Is there a bond in the 4fπ state of an electron and the charges 0.8 and 0.6?

An electron in ℝ³ has H = −½Δ − 0.8/r_A − 0.6/r_B in atomic units, with A and B fixed R apart. In ξ = (r_A+r_B)/R and η = (r_B−r_A)/R, the level that becomes 4f in the united atom, 4fπ, has axial angular momentum m = 1, no node in ξ and 2 nodes in η. With its energy E(R), does W = E + 0.48/R have a well, or dip under its limit at infinite R?

Bounds are rounded outwards (lower ones down, upper ones up), with the well's depth rounded down and distances after "good to" up. The percentage comes from the printed numbers.

2pπ, 3dπ and 4fπ never cross, so at large R they end at −2/25 (n = 2 on A), −9/200 (n = 2 on B) and −8/225 (n = 3 on A), 4fπ with parabolic numbers n₁ = 0, n₂ = 1. There W ≈ −0.03556 − 3/(25R) − 27/(8R²) + 135/(16R³) (uncertified), which attracts at long range through the charges 0.6 and −0.2 of the fragments.

With E = −2p²/R², 2r_Ar_B(H−E) is the sum of X = −∂(ξ²−1)∂ + 1/(ξ²−1) + p²(ξ²−1) − 1.4Rξ on ξ > 1 and Y = −∂(1−η²)∂ + 1/(1−η²) + p²(1−η²) − 0.2Rη on |η| < 1. X's lowest eigenvalue α and Y's third β grow with p and cancel at the level, so 4fπ lies above a trial energy exactly when α + β > 0 there. On Laguerre and Legendre series, X and Y are diagonal plus a sum of squares. Dropping the squares beyond a cut gives exact floors under α and β, and zeroing the coefficients beyond it gives ceilings.
An uncertified scan of the curve suggests three distances, and their energies the trial value W = −0.044, where p² = 0.24R + 0.022R²:
R = 20, p² ≈ 13.600: α ≥ −19.6 and β ≥ 19.7, so α + β ≥ 0.1.
R = 25, p² ≈ 19.750: α ≤ −23.79 and β ≤ 23.54, so α + β ≤ −0.25.
R = 30, p² ≈ 27.000: α ≥ −27.96 and β ≥ 28.16, so α + β ≥ 0.2.
So W is under −0.044 at 25 but above it at 20 and 30, and has a minimum between. Shorter cuts at N Laguerre and L Legendre terms show how many that takes:
N | L | W(20) ≥ | W(25) ≤ | W(30) ≥ | well? | time
2 | 4 | −0.05728 | −0.04169 | −0.06083 | undecided | 8 ms
2 | 6 | −0.04461 | −0.04444 | −0.04821 | undecided | 8 ms
2 | 8 | −0.04374 | −0.04456 | −0.04386 | yes | 9 ms
3 | 10 | −0.04348 | −0.04460 | −0.04363 | yes | 9 ms

Closer triples narrow it. W(24) is at least 8.2×10⁻⁵ under W(23) and 1.5×10⁻⁵ under W(25). W(24.4) is at least 2.9×10⁻⁷ under W(24.2) and 3.3×10⁻⁶ under W(24.6). W(24.32) is at least 1.0×10⁻⁸ under W(24.3) and 2.6×10⁻⁸ under W(24.34). So a minimum lies within 0.02 of 24.32, where W ≤ −0.04462.

Here are more enclosures along 4fπ. The kinetic energy T, and W's slope, which the virial theorem gives as −(W+T)/R from unrounded values, are uncertified.
R | E | W + 8/225 | T | slope
15 | [−0.06913, −0.06912] | [−0.00158, −0.00156] | 0.0690 | −0.0021
19 | [−0.06803, −0.06802] | [−0.00722, −0.00720] | 0.0584 | −0.00082
24 | [−0.06462, −0.06461] | [−0.00907, −0.00905] | 0.0453 | −3×10⁻⁵
30 | [−0.05962, −0.05961] | [−0.00807, −0.00805] | 0.0352 | 0.00028
39 | [−0.05345, −0.05344] | [−0.00559, −0.00557] | 0.0323 | 0.00023
61 | [−0.04631, −0.04630] | [−0.00289, −0.00287] | 0.0345 | 6.4×10⁻⁵
80 | [−0.04358, −0.04357] | [−0.00203, −0.00201] | 0.0350 | 3.2×10⁻⁵

To cover the gaps between these points, note that the product RE falls as R grows, with slope −T. So a floor under E at R keeps W ≥ −0.052 inwards as far as (RE + 0.48)/(−0.052):
E(80) ≥ −0.0436 gives RW ≥ −3.008, good to 58.
E(58) ≥ −0.047 gives RW ≥ −2.246, good to 44.
E(44) ≥ −0.0511 gives RW ≥ −1.7684, good to 34.1.
E(34.1) ≥ −0.0565 gives RW ≥ −1.44665, good to 27.9.
E(27.9) ≥ −0.0614 gives RW ≥ −1.23306, good to 23.8.
E(23.8) ≥ −0.0648 gives RW ≥ −1.06224, good to 20.5.
E(20.5) ≥ −0.0672 gives RW ≥ −0.8976, good to 17.3.
E(17.3) ≥ −0.0688 gives RW ≥ −0.71024, good to 13.7.
E(13.7) ≥ −0.0691 gives RW ≥ −0.46667, good to 9.
E(9) ≥ −0.0664 gives RW ≥ −0.1176, good to 2.3.
E(2.3) ≥ −0.0617 gives RW ≥ 0.33809, good to 0.
That is 11 steps. W ≥ −0.046 takes 26 steps (0.3 s). W ≥ −0.04485 takes 62 steps (0.6 s).

So the least W for R ≤ 80 is in [−0.04485, −0.04462], a gap of 2.5% of the depth 0.00906 that comes next. 4fπ is bound by at least 0.00906 hartree (0.24 eV) against −8/225. Multiplying both charges by t, at R/t, multiplies E by t² and the repulsion by t³, so it stays bound for t < 1 + 0.00906×24.32/0.48, which is at least 1.45.